A one-dimensional cluster ABCD with contact forces

The real line holds one particle A of mass 3, one particle B of mass 9, one particle C of mass 1 and one particle D of mass 1. H = Σpᵢ²/2mᵢ + Σgᵢⱼδ(xᵢ − xⱼ) over six pairs (ħ = 1), where g(AB) = −1, g(AC) = −1, g(AD) = −1, g(BC) = −2, g(BD) = −4 and g(CD) = −4. Is ABCD stable, and where is the bottom E of its spectrum?

Decimal bounds, including those on the margin of stability, are rounded outwards (lower ones down, upper ones up). Percentages come from the printed bounds.

A pair of reduced mass μ has the cusp exp(−κ|x|), with κ = −μg: κ(AB) = 1 × 9/4 = 9/4, κ(AC) = 1 × 3/4 = 3/4, κ(AD) = 1 × 3/4 = 3/4, κ(BC) = 2 × 9/10 = 9/5, κ(BD) = 4 × 9/10 = 18/5 and κ(CD) = 4 × 1/2 = 2. So AB is bound at −½ × 9/4 × 1 = −9/8, AC is bound at −½ × 3/4 × 1 = −3/8, AD is bound at −½ × 3/4 × 1 = −3/8, BC is bound at −½ × 9/5 × 2 = −9/5, BD is bound at −½ × 18/5 × 4 = −36/5 and CD is bound at −½ × 2 × 4 = −4.

Hall–Post: the internal kinetic energy is the sum of the pairs' relative ones with weights (mᵢ + mⱼ)/14, and each weight divides that pair's energy. That gives E ≥ −(9/8)/(6/7) − (3/8)/(2/7) − (3/8)/(2/7) − (9/5)/(5/7) − (36/5)/(5/7) − 4/(1/7) = −3563/80 = −44.5375.

Barta: E is at least the least Hψ/ψ of any positive ψ. The product ψ of the six cusps cancels every δ, and decays in each gap at the rate a = Σκ of the pairs spanning it. With vᵢ = −∂ᵢ ln ψ/mᵢ, the twelve orderings up to reflection have
ordering | a | v | Hψ/ψ = −Σ½mv² | probability, rounded to sum to 1
ABCD | 15/4, 69/10, 127/20 | −5/4, −7/20, 11/20, 127/20 | −9283/400 | 0.1021
ABDC | 15/4, 69/10, 91/20 | −5/4, −7/20, 47/20, 91/20 | −6403/400 | 0.1424
ACBD | 15/4, 34/5, 127/20 | −5/4, −61/20, 1/20, 127/20 | −10867/400 | 0.1036
ACDB | 15/4, 34/5, 153/20 | −5/4, −61/20, −17/20, 17/20 | −4243/400 | 0.0860
ADBC | 15/4, 43/5, 91/20 | −5/4, −97/20, 9/20, 91/20 | −10147/400 | 0.1143
ADCB | 15/4, 43/5, 153/20 | −5/4, −97/20, 19/20, 17/20 | −7123/400 | 0.0680
BACD | 153/20, 69/10, 127/20 | −17/20, 1/4, 11/20, 127/20 | −9463/400 | 0.0500
BADC | 153/20, 69/10, 91/20 | −17/20, 1/4, 47/20, 91/20 | −6583/400 | 0.0698
BCAD | 153/20, 43/5, 127/20 | −17/20, −19/20, 3/4, 127/20 | −9883/400 | 0.0401
BDAC | 153/20, 34/5, 91/20 | −17/20, 17/20, 3/4, 91/20 | −5923/400 | 0.0708
CABD | 91/20, 34/5, 127/20 | −91/20, −3/4, 1/20, 127/20 | −12547/400 | 0.0854
CBAD | 91/20, 43/5, 127/20 | −91/20, −9/20, 3/4, 127/20 | −12907/400 | 0.0675
The least value, in CBAD, proves E ≥ −12907/400 = −32.2675. The probabilities go as 1/Πa, and averaging with their unrounded values gives E ≤ −21.7128.

The v need not be a gradient. Squaring ∂ᵢ + mᵢvᵢ proves E ≥ −max Σ½mv² whenever the separation speeds of two neighbours, before and after their exchange, add up to at least −2g: 2 for AB, 2 for AC, 2 for AD, 4 for BC, 8 for BD and 8 for CD. The optimum rounds to this, with v reversed and negated in mirror images.
ordering | v | Σ½mv²
ABCD | −1.32, −0.33, 0.76, 6.18 | 22.48865
ABDC | −1.43, −0.44, 2.82, 5.4 | 22.49475
ACBD | −1.53, −2.71, 0.2, 5.5 | 22.4884
ACDB | −2.06, −3.95, −1.42, 1.28 | 22.54765
ADBC | −1.6, −4.2, 0.54, 4.12 | 22.4594
ADCB | −1.88, −4.8, 0.67, 1.09 | 22.3925
BACD | −0.84, 0.17, 0.94, 6.13 | 22.4488
BADC | −0.93, 0.08, 2.67, 5.48 | 22.4813
BCAD | −0.93, −0.29, 0.94, 5.86 | 22.4293
BDAC | −1.15, 1.76, 1.17, 5.06 | 22.3552
CABD | −3.97, −0.79, 0.12, 5.21 | 22.45345
CBAD | −3.76, −0.4, 0.69, 5.29 | 22.495
In ABDC, for instance, AB has 0.99 + 1.01 = 2 with BADC, BD has 3.26 + 4.74 = 8 with ADBC and DC has 2.58 + 5.42 = 8 with ABCD. Hence E ≥ −22.54765.

For an upper bound, let the rate in a gap depend freely on the two groups that it separates: a = 4.4 for A–BCD, 8.7 for B–ACD, 4.6 for C–ABD, 5.9 for D–ABC, 7.2 for AB–CD, 7.4 for AC–BD and 8.9 for AD–BC.
ordering | probability | v | Σ½mv² | contacts Σga
ABCD | 0.1064 | −22/15, −14/45, 1.3, 5.9 | 21.91 | −4.4 − 14.4 − 23.6 = −42.4
ABDC | 0.1364 | −22/15, −14/45, 2.6, 4.6 | 17.62 | −4.4 − 28.8 − 18.4 = −51.6
ACBD | 0.1035 | −22/15, −3, 1/6, 5.9 | 25.26 | −4.4 − 14.8 − 23.6 = −42.8
ACDB | 0.0702 | −22/15, −3, −1.3, 29/30 | 12.78 | −4.4 − 29.6 − 34.8 = −68.8
ADBC | 0.1104 | −22/15, −4.5, 43/90, 4.6 | 24.96 | −4.4 − 35.6 − 9.2 = −49.2
ADCB | 0.0584 | −22/15, −4.5, 0.2, 29/30 | 17.58 | −4.4 − 35.6 − 17.4 = −57.4
BACD | 0.0538 | −29/30, 0.5, 1.3, 5.9 | 22.83 | −8.7 − 7.2 − 23.6 = −39.5
BADC | 0.0690 | −29/30, 0.5, 2.6, 4.6 | 18.54 | −8.7 − 7.2 − 18.4 = −34.3
BCAD | 0.0435 | −29/30, −0.2, 1, 5.9 | 23.13 | −17.4 − 8.9 − 5.9 = −32.2
BDAC | 0.0671 | −29/30, 1.3, 14/15, 4.6 | 16.94 | −34.8 − 7.4 − 4.6 = −46.8
CABD | 0.0990 | −4.6, −14/15, 1/6, 5.9 | 29.42 | −4.6 − 7.4 − 23.6 = −35.6
CBAD | 0.0823 | −4.6, −43/90, 1, 5.9 | 30.51 | −9.2 − 8.9 − 5.9 = −24
The unrounded entries give E ≤ −22.0227, and sums of 3, 8 and 24 such functions give −22.0801, −22.1630 and −22.1892 (1.1 s).

Against E ≤ −22.1892, relative gaps are 101% for Hall–Post, 45% for Barta and 1.3% for the unrounded v, whose bound is −22.4673 (30 ms). Uncertified, the optimum's multipliers (and the trial state) give probability 0.125 (0.132) to ABDC, 0.114 (0.113) to ADBC and 0.120 (0.108) to CABD, the trial state's three likeliest orderings, while ⟨δ⟩ is 3.45 (3.55) for AB, 2.37 (2.33) for AC, 2.67 (2.53) for AD, 3.23 (3.28) for BC, 4.45 (4.37) for BD and 3.05 (2.96) for CD.

The same bound on the fragments gives thresholds of at least −17.2352 for A + BCD, at least −10.1668 for C + ABD, −303/40 for AC + BD, at least −5.6008 for B + ACD, −41/8 for AB + CD, at least −4.2565 for D + ABC and −87/40 for AD + BC. So ABCD is stable, by at least 4.9540, or about 22% of |E|.